A one-particle bond with moving nuclei: masses 3, 3 and 1 and charges 1/2, 1/2 and −1

In the 3D continuum (ħ = 1), three particles with masses 3, 3 and 1 and charges 1/2, 1/2 and −1 have
H = p₁²/6 + p₂²/6 + p₃²/2 + 1/(4r₁₂) − 1/(2r₁₃) − 1/(2r₂₃).
E is the bottom of the spectrum at zero total momentum, with no exchange symmetry imposed.

Final and intermediate bounds are rounded outwards (lower ones down, upper ones up) unless uncertified, with their coefficients and those of P rounded in the safe direction. Gaps come from the printed bounds.

1. Trial states. Any state's mean energy bounds E from above. With R = r₁₂, take ψ² = Rⁿ exp(−r₁₃ − r₂₃ − (b − 1)R). Integrating out particle 3 leaves R the weight (3 + 3R + R²)Rⁿ⁺²e^(−bR), and a factor 1/r₁₃ replaces the bracket by 3 + 3R. Below, the integrals are in units of n!/bⁿ⁺¹. By parts, ψ = e^(−F) has ⟨pᵢ²⟩ = ⟨∇ᵢ²F⟩/2. With ⟨1/r₂₃⟩ = ⟨1/r₁₃⟩, that gives ⟨p₃²⟩ = ⟨1/r₁₃⟩ and ⟨p₁²⟩ = ⟨p₂²⟩ = ⟨2/r₁₃ + 2(b − 1)/R − n/R²⟩/4. The kinetic energy is T = (2/3)⟨1/r₁₃⟩ + (2(b − 1)⟨1/R⟩ − n⟨1/R²⟩)/12, and the net attraction is V = ⟨1/r₁₃⟩ − (1/4)⟨1/R⟩. The best dilation gives −V²/(4T). A scan up to n = 24 suggests the last of these:
n = 0, b = 1.3: the norm is 6/1.3² + 18/1.3³ + 24/1.3⁴ ≈ 20.1464, and ⟨1/r₁₃⟩ ≈ (6/1.3² + 18/1.3³)/20.1464 ≈ 0.58290 and ⟨1/R⟩ ≈ (3/1.3 + 6/1.3² + 6/1.3³)/20.1464 ≈ 0.42633.
So T ≤ 0.40992, V ≥ 0.47631 and E ≤ −0.47631²/(4·0.40992) ≤ −0.13836.
n = 1, b = 1.7: the norm is 18/1.7² + 72/1.7³ + 120/1.7⁴ ≈ 35.2510, and ⟨1/r₁₃⟩ ≈ (18/1.7² + 72/1.7³)/35.2510 ≈ 0.59242, ⟨1/R⟩ ≈ (6/1.7 + 18/1.7² + 24/1.7³)/35.2510 ≈ 0.41539 and ⟨1/R²⟩ ≈ (3 + 6/1.7 + 6/1.7²)/35.2510 ≈ 0.24412.
So T ≤ 0.42307, V ≥ 0.48857 and E ≤ −0.48857²/(4·0.42307) ≤ −0.14105.

2. Fixed nuclei, from below. Dropping p₁² and p₂² can only lower E (Brattsev and Epstein). With r₁ and r₂ for r₁₃ and r₂₃, in units of length 2, E is at least 1/4 times the least value of ε + 0.5/R, where ε is the lowest level of h = −∇²/2 − 1/r₁ − 1/r₂ with centres R apart. Put ξ = (r₁ + r₂)/R, η = (r₂ − r₁)/R, x = η² and ψ = (ξ + c)^σ·e^(−pξ)P(x), with σ = 2R/(2p) − 1. Then hψ/ψ + 2p²/R² = (GP/P − f)/(2r₁r₂), where y = 1/(ξ + c),
f = σ[2pc + σ + 1 − 2(p(c² − 1) + cσ)y + (σ − 1)(c² − 1)y²] and GP = (1 − x)(p²P − 2P′ − 4xP″) + 4xP′.
By Barta's inequality, P > 0 and GP ≥ P·max f prove that h is at least −2p²/R². P comes from the power series, and a polynomial is nonnegative on [0, 1] if its coefficients' running sums are.
R = 0.73, p = 0.653: σ = 1.46/1.306 − 1 ≈ 0.11792, and c = 0.94 gives f ≤ 0.2766 − 0.0082y + 0.0122y² ≤ 0.2766 for 0 < y ≤ 1/1.94. P = 1 + 0.0749x has GP − 0.2766P = 0.000009 + 0.0342116941x − 0.0319380341x² ≥ 0. So R²ε ≥ −0.852818.
R = 1.3, p = 1.07: σ = 2.6/2.14 − 1 ≈ 0.21495, and c = 0.9 gives f ≤ 0.676 + 0.005y + 0.033y² ≤ 0.688 for 0 < y ≤ 1/1.9. P = 1 + 0.22x has GP − 0.688P = 0.0169 + 0.275618x − 0.251878x² ≥ 0. So R²ε ≥ −2.2898.
R = 2.7, p = 1.88: σ = 5.4/3.76 − 1 ≈ 0.43617, and c = 0.9 gives f ≤ 2.103 − 0.030y + 0.047y² ≤ 2.103 for 0 < y ≤ 1/1.9. P = 1 + 0.71x + 0.14x² has GP − 2.103P = 0.0114 + 0.061894x + 0.490972x² − 0.494816x³ ≥ 0. So R²ε ≥ −7.0688.

3. Between those distances. R²ε is concave, since in units of R the operator R²h is linear in R. So it lies above its chords, and for U = ε + 0.5/R:
R ≤ 0.50: the united atom gives R²ε ≥ −2R², and U ≥ −1.
0.50 to 0.73: R²ε ≥ 0.267 − 1.534R, so U ≥ 0.267/R² − 1.034/R ≥ −1.002, with the minimum at R ≈ 0.516.
0.73 to 1.3: R²ε ≥ 0.988 − 2.522R, so U ≥ 0.988/R² − 2.022/R ≥ −1.035, with the minimum at R ≈ 0.977.
1.3 to 2.7: R²ε ≥ 2.148 − 3.414R, so U ≥ 2.148/R² − 2.914/R ≥ −0.989, with the minimum at R ≈ 1.47.
R ≥ 2.7: ε rises with R (Lieb and Simon), so U ≥ −7.0688/2.7² ≥ −0.970.
So E ≥ −(1/4)·1.035 = −0.25875.

Result: −0.25875 ≤ E ≤ −0.14105. The gap is 83.4% of the trial state's total binding, 0.14105. The continuum starts with the atom of particles 1 and 3, at −(3/4)·(1/2)²/2 = −3/32. So the system is bound by at least 0.0473, against 0.04461 from n = 0. The exact fixed-nucleus curve, which guided each R and p, would give −0.238 as the lower bound (uncertified).

Second case. Three particles with masses 3, 3 and 1 and charges 2/3, 2/3 and −1 have
H = p₁²/6 + p₂²/6 + p₃²/2 + 4/(9r₁₂) − 2/(3r₁₃) − 2/(3r₂₃).

1. Trial states. The kinetic energy is T = (2/3)⟨1/r₁₃⟩ + (2(b − 1)⟨1/R⟩ − n⟨1/R²⟩)/12, and the net attraction is V = (4/3)⟨1/r₁₃⟩ − (4/9)⟨1/R⟩. The best dilation gives −V²/(4T). A scan up to n = 24 suggests the last of these:
n = 0, b = 1.2: the norm is 6/1.2² + 18/1.2³ + 24/1.2⁴ ≈ 26.15741, and ⟨1/r₁₃⟩ ≈ (6/1.2² + 18/1.2³)/26.15741 ≈ 0.557522 and ⟨1/R⟩ ≈ (3/1.2 + 6/1.2² + 6/1.2³)/26.15741 ≈ 0.387611.
So T ≤ 0.38461, V ≥ 0.57109 and E ≤ −0.57109²/(4·0.38461) ≤ −0.21199.
n = 2, b = 1.9: the norm is 36/1.9² + 180/1.9³ + 360/1.9⁴ ≈ 63.83929, and ⟨1/r₁₃⟩ ≈ (36/1.9² + 180/1.9³)/63.83929 ≈ 0.567287, ⟨1/R⟩ ≈ (9/1.9 + 36/1.9² + 60/1.9³)/63.83929 ≈ 0.367435 and ⟨1/R²⟩ ≈ (3 + 9/1.9 + 12/1.9²)/63.83929 ≈ 0.173262.
So T ≤ 0.40443, V ≥ 0.59307 and E ≤ −0.59307²/(4·0.40443) ≤ −0.21742.

2. Fixed nuclei, from below. With r₁ and r₂ for r₁₃ and r₂₃, in units of length 3/2, and since 2/3 > 0.666, E is at least 4/9 times the least value of ε + 0.666/R, where ε is the lowest level of h = −∇²/2 − 1/r₁ − 1/r₂ with centres R apart.
R = 0.99, p = 0.849: σ = 1.98/1.698 − 1 ≈ 0.16608, and c = 0.925 gives f ≤ 0.4546 − 0.0103y + 0.0200y² ≤ 0.4547 for 0 < y ≤ 1/1.925. P = 1 + 0.13x has GP − 0.4547P = 0.006101 + 0.09379213x − 0.09370413x² ≥ 0. So R²ε ≥ −1.441602.
R = 1.7, p = 1.31: σ = 3.4/2.62 − 1 ≈ 0.29771, and c = 0.9 gives f ≤ 1.089 − 0.011y + 0.040y² ≤ 1.095 for 0 < y ≤ 1/1.9. P = 1 + 0.3105x + 0.0283x² has GP − 1.095P = 0.0001 + 0.00015155x + 0.05072808x² − 0.04856563x³ ≥ 0. So R²ε ≥ −3.4322.
R = 4, p = 2.53: σ = 8/5.06 − 1 ≈ 0.58103, and c = 0.896 gives f ≤ 3.553 − 0.025y + 0.049y² ≤ 3.554 for 0 < y ≤ 1/1.896. P = 1 + 1.42x + 0.51x² + 0.08x³ has GP − 3.554P = 0.0069 + 0.041698x + 0.162641x² + 0.323293x³ − 0.512072x⁴ ≥ 0. So R²ε ≥ −12.8018.

3. Between those distances. R²ε is concave, since in units of R the operator R²h is linear in R. So it lies above its chords, and for U = ε + 0.666/R:
R ≤ 0.58: the united atom gives R²ε ≥ −2R², and U ≥ −0.852.
0.58 to 0.99: R²ε ≥ 0.415 − 1.876R, so U ≥ 0.415/R² − 1.21/R ≥ −0.882, with the minimum at R ≈ 0.686.
0.99 to 1.7: R²ε ≥ 1.334 − 2.804R, so U ≥ 1.334/R² − 2.138/R ≥ −0.857, with the minimum at R ≈ 1.25.
1.7 to 4: R²ε ≥ 3.493 − 4.074R, so U ≥ 3.493/R² − 3.408/R ≥ −0.832, with the minimum at R ≈ 2.05.
R ≥ 4: ε rises with R (Lieb and Simon), so U ≥ −12.8018/4² ≥ −0.801.
So E ≥ −(4/9)·0.882 = −0.392.

Result: −0.392 ≤ E ≤ −0.21742. The gap is 80.3% of the trial state's total binding, 0.21742. The continuum starts with the atom of particles 1 and 3, at −(3/4)·(2/3)²/2 = −1/6. So the system is bound by at least 0.05075, against 0.04532 from n = 0. The exact fixed-nucleus curve would give −0.360 as the lower bound (uncertified).